One electron on the bare nuclei of CH₆SSi (SMILES C[SiH2]S)

The 9 nuclei of CH₆SSi are fixed by this idealized Z-matrix, in bohr and degrees:
C1
Si2 C1 3.5
S3 Si2 4.05 C1 109
H4 C1 2.05 Si2 111 S3 −60
H5 C1 2.05 Si2 111 S3 60
H6 C1 2.05 Si2 111 S3 180
H7 Si2 2.8 C1 111 H4 60
H8 Si2 2.8 C1 111 H4 180
H9 S3 2.55 Si2 97 C1 −65
One nonrelativistic electron in ℝ³ has H = −½Δ − Σ Zᵢ/rᵢ in atomic units. We enclose the deepest levels of this ion, CH₆SSi⁴¹⁺.

Bounds are rounded outwards (lower ones down, upper ones up). Percentages come from the printed numbers.

Near a nucleus Z, the other 8 attract by Φ + U₁ + U₂ + …, where the multipole Uₗ has the angular mean square (Mₗrˡ)²/(2l+1), so M₁ is the field. Its 1s level should be near e = −Z²/2 − Φ. Distances are shown rounded, but all sums use them unrounded.
Si2: Φ = 6/3.5 + 16/4.05 + 3×1/4.65 + 2×1/2.8 + 1/5.04 ≈ 7.223, so e ≈ −105.223. The fields, 0.98 from S3, 0.49 from C1, 0.13 from H7, 0.13 from H8 and 4 more, combine to M₁ = 0.863; M₂ = 0.193 and M₃ = 0.105.
S3: Φ = 6/6.15 + 14/4.05 + 2×1/6.47 + 1/7.99 + 2×1/5.62 + 1/2.55 ≈ 5.614, so e ≈ −133.614. The fields, 0.85 from Si2, 0.16 from C1, 0.15 from H9, 0.032 from H7 and 4 more, combine to M₁ = 1.09; M₂ = 0.213 and M₃ = 0.062.

Cutting space into disjoint balls and their exterior, with Neumann conditions, lowers every level. For a nucleus alone in a ball of radius d, the slopes of hydrogen's regular s and p solutions at Zd give floors, in units of Z²: S (d = 1) has its first two levels above −0.501×256 and −0.126×256; Si (d = 1) has its first two levels above −0.501×196 and −0.127×196; C (d = 0.8) has no level under −0.509×36; H (d = 0.6) has no level under −2.557. In S3's ball the others attract by at most Σ Z/(distance − 1) ≈ 6/5.15 + 14/3.05 + 2×1/5.47 + 1/6.99 + 2×1/4.62 + 1/1.55, which rounds up to 7.4. The exterior's potential is harmonic, so it is lowest on some ball's surface. For each ball, here are that attraction, the floors under its first two levels, and the floor under the potential on its surface.
ball | others | first | second | surface
C1 | 11.3 | −29.7 | – | −18.8
Si2 | 9.9 | −108.1 | −34.8 | −23.9
S3 | 7.4 | −135.7 | −39.7 | −23.4
H9 (the worst H) | 13.3 | −15.9 | – | −15.0
So at most 2 levels lie under ρ = −39.7, set by S3's second level, and the ground energy is at least −135.7, against −882 for the united atom. The balls tried give no ρ a full hartree above the 1s levels of C, so those aren't enclosed.

With that count, Temple's lower bound lies about σ²/(−39.7 − e) under the energy of a trial function with variance σ². A plain 1s has σ² ≈ M₁²/Z² + 9M₂²/2Z⁴ + 45M₃²/Z⁶. The factor 1 + Σ Uₗ(1/(lZ²) + r/((l+1)Z)), over l ≤ L, cancels those multipoles and gains about 9M₁²/4Z⁴ + 15M₂²/2Z⁶ + 525M₃²/8Z⁸.
Si2: σ² ≈ 0.863²/196 + 0.193²/8537 + 0.105²/167323 ≈ 0.0038, and with every remainder bounded it is at most 0.0039, costing 0.0039/65.5 = 6.0×10⁻⁵. Polarizing gains 4.4×10⁻⁵ + 3.7×10⁻⁸ + 4.9×10⁻¹⁰, and leaves σ² ≤ 4.6×10⁻⁶, 8.3×10⁻⁸, 1.4×10⁻⁸ for L = 1, 2, 3.
S3: σ² ≈ 1.09²/256 + 0.213²/14564 + 0.062²/372827 ≈ 0.0046, and with every remainder bounded it is at most 0.0047, costing 0.0047/93.9 = 5.0×10⁻⁵. Polarizing gains 4.1×10⁻⁵ + 2.0×10⁻⁸ + 5.9×10⁻¹¹, and leaves σ² ≤ 3.4×10⁻⁶, 2.4×10⁻⁸, 1.3×10⁻⁸ for L = 1, 2, 3.

Lehmann's method treats the 2 functions together: if (H−λ)(H−ρ) is negative on the span of m of them, m levels lie between λ and ρ. Terms between sites are bounded by Cauchy–Schwarz. This and Ritz's upper bounds take 0.2 s of interval arithmetic. The table has each level's enclosure without polarization, its widths before rounding as L grows, and the best enclosure.
level | near | L=0 | widths at L=1, 2, 3 | best | width/Φ
1 | S3 | [−133.613969, −133.613918] | 4×10⁻⁸, 2×10⁻¹⁰, 1×10⁻¹⁰ | [−133.613959733, −133.613959732] | 2×10⁻⁸%
2 | Si2 | [−105.223151, −105.223091] | 7×10⁻⁸, 1×10⁻⁹, 2×10⁻¹⁰ | [−105.223135356, −105.223135355] | 1×10⁻⁸%

To more digits Si2's e is in [−105.2230918, −105.2230917], so level 2 lies between 4.35×10⁻⁵ and 4.37×10⁻⁵ below it. The balls' −135.7 was 1.6% too low.